One qubit and two modes with transverse and anisotropic coupling

With Pauli matrices X, Y, Z and untruncated oscillators a and b, in units of a's quantum,
H = 0.5Z + a†a + 0.5b†b + 0.6X(a + a†) + [(0.8X + 0.4iY)b† + h.c.].
Bound the ground energy E from below, by sums of squares and by constraints on the ground state's moments.

Bounds are rounded outwards (lower ones down, upper ones up). Gaps and percentages come from the printed numbers, unless stated otherwise.

H is real and commutes with Z(−1)^(a†a + b†b). A Ritz state with up to 16 quanta gives E ≤ −1.735409, which is S ≈ 1.24 below the uncoupled level at −0.500. Dropping the squares A†A with A = 0.6X + a and 0.5A†A with A = 1.6X + 0.8iY + b leaves −1.96 + 1.78Z, so E ≥ −3.7400, a gap of 1.6 S.

Any other squares A†A may be dropped too, if what remains acts on the qubit alone. Letting A combine a, a†, b, b† and qubit operators of the same symmetry gives −2.2289, closing 75% of that gap. Further terms in A, the best pair first:
Zb and Zb†: −1.8394, 95% closed (in their place, the pair with Za would reach about −2.0704).
Za and Za†: −1.8330, 95% closed.

Pruned and rounded, such a certificate is H = R + Σ Qᵢⱼvᵢ†vⱼ, with Q positive semidefinite and given by its lower triangle:
v = (X, iY, a, b, b†, Zb, Zb†),
Q = [1.07; −0.32, 0.72; 0.6, 0, 1; 0.24, 0.05, 0, 0.18; 0.15, −0.15, 0, 0, 0.07; 0.05, 0.26, 0, 0.07, 0, 0.18; −0.15, 0.15, 0, 0, −0.07, 0, 0.07].
Expanding reproduces H's terms with oscillators, here up to adjoints:
Xa: 0.6
Xb: 0.24 + 0.15 + 0.26 + 0.15 = 0.8
iYb: −0.05 − 0.15 − 0.05 − 0.15 = −0.4
a†a: 1
b†b: 0.18 + 0.07 + 0.18 + 0.07 = 0.5
Zb†b: 2·0.07 − 2·0.07 = 0
What remains is R = −1.93, so E ≥ −1.93. This short version closes 90% of the first gap.

Allowing every A that is linear in the oscillators is the same as minimizing ⟨H⟩ over moments of degree 2 with all ⟨A†A⟩ ≥ 0, and gives −1.8330. An eigenstate also has ⟨[H, O]⟩ = 0, which that optimum violates. Of the most violated cases, these four gain most, with shares from unrounded bounds:
[H, Xb] = −0.8 + 0.4Z − 0.5Xb + iYb − 0.8(Zb² − Zb†b) has the mean 0.33. Imposed alone, it closes 63% of what is left.
[H, Xa] = −0.6 − Xa + iYa − 0.8(Zab − Zb†a) has the mean 0.12. Imposed alone, it closes 7.2% of what is left.
[H, iYb] = 0.4 − 0.8Z + Xb − 0.5iYb − 1.2(Zab + Za†b) − 1.6(Zb² + Zb†b) has the mean 0.33. Imposed alone, it closes 1.6% of what is left.
[H, iYa] = −0.6Z + Xa − iYa − 1.2(Za² + Za†a) − 1.6(Zab + Zb†a) has the mean 0.13. Imposed alone, it closes under 1% of what is left.
A ground state has ⟨O†[H, O]⟩ ≥ 0 as well, since O cannot lower its energy. The cases that limit the fourth moments are
O = a²: ⟨1.2Xa†²a + 2a†²a²⟩ ≤ 0.
O = ab: ⟨0.8Xa†b†a + 0.4iYa†b†a + 0.6Xa†b†b + 1.5a†b†ab⟩ ≤ 0.
O = b²: ⟨1.6Xb†²b + 0.8iYb†²b + b†²b²⟩ ≤ 0.

In the table O runs over the products whose commutator fits the degree, and ⟨Oᵢ†[H, Oⱼ]⟩ is a positive matrix.
constraints | moments | lower bound | gap/S | time
degree 2: squares | 17 | −1.8330 | 0.079 | 10 ms
and [H, O] | 17 | −1.7455 | 0.0081 | 10 ms
and O†[H, O] | 17 | −1.7454 | 0.0081 | 20 ms
degree 4: squares alone | 75 | −1.8330 | 0.079 | 50 ms
and O†[H, O] for O = a², ab, b² | 75 | −1.7620 | 0.021 | 50 ms
and [H, O] | 75 | −1.7391 | 0.0030 | 50 ms
and O†[H, O] | 75 | −1.735476 | 5.4e-5 | 80 ms
Squares of degree 4 alone gain nothing, as their quartic terms cannot cancel. The solver's residuals are bounded with the ground state's ‖aᵏψ‖ ≤ 0.6ᵏ and ‖bᵏψ‖ ≤ 2.4ᵏ, which follow from taking those powers for O. Maximizing ⟨H⟩ under the last row's constraints gives E ≤ −1.7315 with no trial state.

With ⟨H⟩ held below the Ritz bound, the sixth row encloses these moments of the equal mixture of ground states:
moment | first row's optimum (uncertified) | proved
⟨Z⟩ | −0.233 | [−0.24, −0.20]
⟨Xa⟩ | −0.557 | [−0.57, −0.53]
⟨Xb⟩ | −1.461 | [−1.50, −1.39]
⟨iYb⟩ | 0.148 | [0.09, 0.11]
⟨a²⟩ | 0.334 | [0.32, 0.34]
⟨a†a⟩ | 0.320 | [0.30, 0.34]
⟨b†b⟩ | 2.177 | [2.05, 2.37]